Completing the square for a quadratic-plus-quartic potential in three dimensions

(a) A particle in three dimensions has H = −∇² + V with V = 2r⁴ + r²/2 (ħ²/2m = 1). E₀ is its lowest energy with angular momentum ℓ = 2. Bound E₀ from below by factorizing H, and from above by a trial state.
(b) As in (a), with V = 4r⁴ + r²/2.

Bounds are rounded outwards (lower ones down, upper ones up). Gaps, and the percentages by which bounds miss, come from the rounded numbers as printed.

(a) Writing ψ = r²Yf(r), with Y a spherical harmonic, makes f a radial function in 7 dimensions, with ∇²f = f″ + 6f′/r and weight r⁶.

For real W(r), integrating ‖f′ + Wf‖² by parts gives H = A†A + U, with A = d/dr + W and U = V + div W − W², where div W = W′ + 6W/r (it is enough to treat f that vanish near r = 0). As A†A ≥ 0, E₀ ≥ inf U, and a number lies under U if the difference can be written with no negative term.

With W = ar, U = 2r⁴ + (1/2 − a²)r² + 7a, and inf U is largest near a = 2.48. For W = 5r/2,
  div W = 35/2 and W² = 25r²/4
  U = 2r⁴ − 23r²/4 + 35/2
  U − 40/3 = 2r⁴ − 23r²/4 + 25/6 = 2(r² − 23/16)² + 13/384 ≥ 0
so E₀ ≥ 40/3 > 13.3333.

With W = br² + a, U = (2 − b²)r⁴ + (1/2 − 2ab)r² + 8br − a² + 6a/r, and inf U is largest near a = 1.11 and b = 1.40. For W = 7r²/5 + 16/15,
  div W = 56r/5 + 32/(5r) and W² = 49r⁴/25 + 224r²/75 + 256/225
  U = r⁴/25 − 373r²/150 + 56r/5 − 256/225 + 32/(5r)
  r(U − 14) = r⁵/25 − 373r³/150 + 56r²/5 − 3406r/225 + 32/5 = (r − 1)²[(r − 4)²(r/25 + 479/1200) + r²/1200 + 14r/75] + r/450 + 1/75 ≥ 0
so E₀ ≥ 14.

Upper bound. The mean energy of any trial state is at least E₀. The state f = e^(−ar²/2) has ⟨rⁿ⁺²⟩/⟨rⁿ⟩ = (n + 7)/(2a), and kinetic energy 7a/2. So ⟨H⟩ = 7a/2 + 63/(2a²) + 7/(4a), which has a minimum near a = 2.68, and a = 8/3 gives E₀ ≤ 28/3 + 567/128 + 21/32 = 5537/384 < 14.4193.

A more flexible state does better. Take f = (1 + r²)φ with φ = e^(−7r²/4), so that f′/φ = −7r³/2 − 3r/2. Averaging over the normalized φ², ⟨rⁿ⁺²⟩/⟨rⁿ⟩ = (n + 7)/7, so ⟨r²⟩ = 1, ⟨r⁴⟩ = 9/7, ⟨r⁶⟩ = 99/49 and ⟨r⁸⟩ = 1287/343. Then
  norm = ⟨r⁴ + 2r² + 1⟩ = 9/7 + 2 + 1 = 30/7
  kinetic = ⟨49r⁶/4 + 21r⁴/2 + 9r²/4⟩ = 99/4 + 27/2 + 9/4 = 81/2
  potential = ⟨2r⁸ + 9r⁶/2 + 3r⁴ + r²/2⟩ = 2574/343 + 891/98 + 27/7 + 1/2 = 7187/343
and E₀ ≤ (81/2 + 7187/343)/(30/7) = 42157/2940 < 14.3392.

So 14.0000 ≤ E₀ ≤ 14.3392, a gap of 2.4% of the height above the bottom of the well. Numerically (uncertified) E₀ ≈ 14.33040. On the same scale the lower bounds 13.3333 and 14.0000 miss it by 7.0% and 2.3%, and the upper bounds 14.4193 and 14.3392 by 0.62% and 0.061%. In the numerical state, and for the last W, ⟨A†A⟩ makes up 3% of E₀ − 14 and ⟨U − 14⟩ the other 97%.

(b) With W = ar, U = 4r⁴ + (1/2 − a²)r² + 7a, and inf U is largest near a = 3.09. For W = 3r,
  div W = 21 and W² = 9r²
  U = 4r⁴ − 17r²/2 + 21
  U − 1055/64 = 4r⁴ − 17r²/2 + 289/64 = 4(r² − 17/16)² ≥ 0
so E₀ ≥ 1055/64 > 16.484.

With W = br² + a, U = (4 − b²)r⁴ + (1/2 − 2ab)r² + 8br − a² + 6a/r, and inf U is largest near a = 1.21 and b = 1.98. For W = 39r²/20 + 5/4,
  div W = 78r/5 + 15/(2r) and W² = 1521r⁴/400 + 39r²/8 + 25/16
  U = 79r⁴/400 − 35r²/8 + 78r/5 − 25/16 + 15/(2r)
  r(U − 347/20) = 79r⁵/400 − 35r³/8 + 78r²/5 − 1513r/80 + 15/2 = (r − 1)²[(r − 2)²(79r/400 + 237/200) + 67r/400 + 187/80] + (9/16)(r − 13/15)² ≥ 0
so E₀ ≥ 347/20 = 17.35.

Upper bound. The state f = e^(−ar²/2) has ⟨rⁿ⁺²⟩/⟨rⁿ⟩ = (n + 7)/(2a), and kinetic energy 7a/2. So ⟨H⟩ = 7a/2 + 63/a² + 7/(4a), which has a minimum near a = 3.35, and a = 7/2 gives E₀ ≤ 49/4 + 36/7 + 1/2 = 501/28 < 17.893.

A more flexible state does better. Take f = (1 + 4r²/3)φ with φ = e^(−13r²/6), so that f′/φ = −52r³/9 − 5r/3. Averaging over the normalized φ², ⟨rⁿ⁺²⟩/⟨rⁿ⟩ = 3(n + 7)/26, so ⟨r²⟩ = 21/26, ⟨r⁴⟩ = 567/676, ⟨r⁶⟩ = 18711/17576 and ⟨r⁸⟩ = 56133/35152. Then
  norm = ⟨16r⁴/9 + 8r²/3 + 1⟩ = 252/169 + 28/13 + 1 = 785/169
  kinetic = ⟨2704r⁶/81 + 520r⁴/27 + 25r²/9⟩ = 462/13 + 210/13 + 175/78 = 4207/78
  potential = ⟨64r⁸/9 + 104r⁶/9 + 16r⁴/3 + r²/2⟩ = 24948/2197 + 2079/169 + 756/169 + 21/52 = 250761/8788
and E₀ ≤ (4207/78 + 250761/8788)/(785/169) < 17.755.

So 17.350 ≤ E₀ ≤ 17.755, a gap of 2.3% of the height above the bottom of the well. Numerically (uncertified) E₀ ≈ 17.7454. On the same scale the lower bounds 16.484 and 17.350 miss it by 7.1% and 2.2%, and the upper bounds 17.893 and 17.755 by 0.83% and 0.054%. In the numerical state, and for the last W, ⟨A†A⟩ makes up 5% of E₀ − 347/20 and ⟨U − 347/20⟩ the other 95%.